Temple's bound for an excited level of HeH₂³⁺ as a bent triatomic

Nuclei 1–3, of charges 1, 2, 1, are fixed in the xy plane with R₁₂ = 2, R₂₃ = 3 and an angle of 90° at 2, which the x axis bisects. An electron in ℝ³, at distances r₁, r₂, r₃ from them, has H = −½Δ − 1/r₁ − 2/r₂ − 1/r₃ in atomic units. We enclose the lowest level E that transforms like z under Cs, about the centroid, from a trial function's mean ⟨H⟩ and variance σ².

Bounds are rounded outwards (lower ones down, upper ones up), and gaps come from the printed numbers. Each basis's ⟨H⟩ and Eckart's numerator are rounded up, and ρ and Eckart's denominator down.

The point group is Cs, and no two sites are equivalent. The distances, which the sums use unrounded, are
site | to 1 | to 2 | to 3 | others' charge/distance, summed
1 | 0 | 2 | 3.61 | 1.28
2 | 2 | 0 | 3 | 0.833
3 | 3.61 | 3 | 0 | 0.944

All trial functions below have E's symmetry. If ρ is at most the next level of that symmetry, then ⟨(H−E)(H−ρ)⟩ ≥ 0, so E ≥ ⟨H⟩ − σ²/(ρ − ⟨H⟩) once ⟨H⟩ < ρ. Birman–Schwinger with N Sturmian shells on each of the 3 sites and a bounded tail certifies these floors under the first three such levels:
N | lowest | second | third | time
2 | −1.44 | −1.12 | −1.08 | 20 ms
4 | −1.23 | −0.810 | −0.784 | 10 ms
6 | −1.21 | −0.793 | −0.764 | 20 ms
8 | −1.21 | −0.791 | −0.762 | 60 ms
12 | −1.21 | −0.790 | −0.761 | 0.6 s
14 | −1.206 | −0.7893 | −0.7600 | 2.7 s
So take ρ = −0.79.

Now give each site Gaussians with exponents 0.015×2.5ʲ, j = 0–16 for p, 0–7 for d and 2–5 for f, and keep their combinations of that symmetry; the interval integrals take 1.7 s. Temple uses the Ritz vector, and Lehmann's bound is Temple's maximized over the basis, which grows in j or in angular momentum, whichever gives the smaller σ². The split is the percentage of σ² within 0.1 of a site, from 0.1 to 1, and beyond 1 (uncertified).
basis | size | ⟨H⟩ | σ² ≤ | split | Temple | Lehmann | its gap/(−E)
p, j≤4 | 15 | −1.184 | 0.0628 | 1/66/33 | −1.35 | −1.30 | 9.6%
p, j≤6 | 21 | −1.1911 | 0.0217 | 5/33/62 | −1.246 | −1.238 | 3.9%
pd, j≤6 | 63 | −1.2048 | 0.00739 | 14/69/17 | −1.223 | −1.221 | 1.3%
pd, j≤8 | 75 | −1.20499 | 0.00183 | 19/16/65 | −1.2094 | −1.2087 | 0.31%
pdf, j≤8 | 111 | −1.20543 | 0.000625 | 57/22/21 | −1.2070 | −1.2068 | 0.11%
pdf, j≤11 | 120 | −1.205434 | 0.000167 | 7/16/77 | −1.20584 | −1.20575 | 0.026%
pdf, j≤16 | 135 | −1.205434 | 0.000160 | 3/17/80 | −1.20582 | −1.20573 | 0.025%
In the last row Temple's bound is 0.000160/0.415 ≈ 0.00039 under ⟨H⟩, and beats the Sturmian floor −1.206.

Raising the top exponent from 3.7 to 23 divides σ² by 4.0 and lifts Temple's bound by 0.014, while the unrounded ⟨H⟩ moves by 0.0001.

Leaving out some of the 135 functions moves the two unrounded bounds as follows:
left out | ⟨H⟩ rises by | Lehmann falls by
j>8 | 1.1×10⁻⁶ | 0.0011
exponents up to 0.0375 | 2.8×10⁻⁶ | 1.2×10⁻⁵
d | 0.0096 | 0.013
f | 0.00044 | 0.0016
those on {1} | 0.0022 | 0.0043
those on {2} | 0.046 | 0.056
those on {3} | 0.0012 | 0.00083

With ρ = −1.12 from N = 2, Temple's last gap would be 0.0019 in place of 0.00039. Lehmann's method with two levels under ρ = −0.76 gives E ≥ −1.20571. Its floor for the second level of this symmetry is no better than the Sturmian one, which, with the second Ritz value, puts that level in [−0.78930, −0.78906], which is [0.41613, 0.41665] above E. By Eckart's inequality, at most (⟨H⟩ − E)/(ρ − E) ≤ 0.00028/0.415 ≤ 0.00068 of the last Ritz vector's squared norm lies outside the true state. Altogether −1.20571 ≤ E ≤ −1.205434.